Three neutrons in the 0g9/2 shell with a hexadecapole force: bounds on the ground state

Three neutrons occupy one j = 9/2 orbit, a finite basis of 10 states. In MeV,
H = −n₀ − 0.02 n₂ + 0.41 n₄ − 0.38 n₆ + 0.43 n₈,
where n_J counts the pairs of angular momentum J = 0, 2, …, 8. The pair energies are those of a pure hexadecapole–hexadecapole attraction, rounded. Bound E, the lowest of the ten levels with any total spin I.

Bounds are rounded outwards (lower ones down, upper ones up). Gaps and percentages come from the printed numbers.

⟨H⟩ depends only on the mean n_J ≥ 0, so minimizing it under any conditions that every state obeys bounds E from below. There are 3·2/2 = 3 pairs, so E ≥ 3·(−1) = −3. That minimum has n₀ = 3.

The square of the rank-k multipole operator (k = 1, …, 9) can't be negative. Recoupled into pairs, it is G_k = 3 + 2 Σ R_k(J) n_J ≥ 0, with R_k(J) = −10{9/2 9/2 J; 9/2 9/2 k} (a 6j symbol). With v particles unpaired (the seniority), the quasi-spin Casimir gives n₀ = (3 − v)(9 − v)/20. The levels divide into 1 with v = 1 and 9 with v = 3, so n₀ ≤ 4/5.

Of these 10 inequalities the minimum violates six. Each step imposes the violated one that raises the bound most. Only the closest runners-up are named.
1. Imposing n₀ ≤ 4/5 gives E ≥ −1.64, at n₀ = 4/5 and n₆ = 11/5. In its place, G₁ (which was −3.0) would give −1.91, G₅ (which was −3.0) would give −1.95 and G₇ (which was −3.0) would give −2.01.
Now all 10 hold. The linear program's multipliers give a certificate, in which no term after the first is negative in this sector. Using Σ n_J = 3,
H = −1.636 + 0.36 n₂ + 0.79 n₄ + 0.81 n₈ + 0.62 (4/5 − n₀) ≥ −1.636.
Leaving out one group at a time, the linear program falls to −1.75 without seniority, and can spare the even-rank G_k or the odd-rank G_k.

Trial states in this sector bound E from above. The one of seniority 1, with n_J ≈ 0.80, 0.25, 0.45, 0.65, 0.85, gives E ≤ −0.50. The best vector in 10 determinants (4 ms), with n_J ≈ 0.52, 0.35, 0.02, 1.86, 0.26, gives E ≤ −1.11. The best vector's excess of 0.53 MeV over −1.64 comes from the certificate's terms (multiplier times value in the unrounded state), led by 0.81·0.259 for n₈ (40%), 0.62·0.278 for (4/5 − n₀) (33%), 0.36·0.347 for n₂ (24%) and 0.79·0.0158 for n₄ (2%). The other 1% is rounding.

For O of the form a†a†a† (T1) or a†a†a (T2), the three-body terms of O†O + OO† ≥ 0 cancel, which leaves 22 matrix conditions on the n_J, of size ≤ 5. Step 1 violates six, above all T2 at rank 13/2. That one implies −9 n₀ + 36 n₂ + 4 n₄ + n₆ + 9 n₈ ≥ 0, where step 1 has −5.0, and this cut alone gives −1.59. With all 22, a minimum (uncertified) has n_J ≈ 0.80, 0.21, 0.00, 1.99, 0.00.
conditions | E ≥ | gap | time
sum rules | −3.00 | 131% | <1 ms
linear program | −1.64 | 37% | <1 ms
+ T1 | −1.64 | 37% | 20 ms
+ T2 | −1.57 | 32% | 40 ms
Gaps to the upper bound are shares of the 1.44 MeV of binding below 0.33, the mean energy of all states. So −1.57 ≤ E ≤ −1.11 MeV, with the lower bound from the T2 row, whose own certificate isn't printed.

At fixed I, Σ J(J + 1) n_J is fixed too, and each spin gets its own two lower bounds and upper bound. Here are eight of them.
I | levels | linear program | + T1, T2 | E ≤
3/2 | 1 | −0.660 | −0.450 | 0.584
5/2 | 1 | −0.710 | −0.510 | −0.373
7/2 | 1 | −0.780 | −0.589 | 0.568
9/2 | 2 | −1.539 | −1.424 | −1.116
11/2 | 1 | −0.980 | −0.763 | 0.760
13/2 | 1 | −1.110 | −0.660 | 0.252
15/2 | 1 | −0.816 | −0.505 | −0.264
17/2 | 1 | −0.357 | −0.281 | 0.853
The ground state lies at or below −1.116. Run on all 9 possible spins, listed or not, the linear program proves that it has I = 9/2, the least bound among the rest being −1.110 at I = 13/2. The least of all the spins' bounds, at I = 9/2, sharpens the result to E ≥ −1.424 MeV.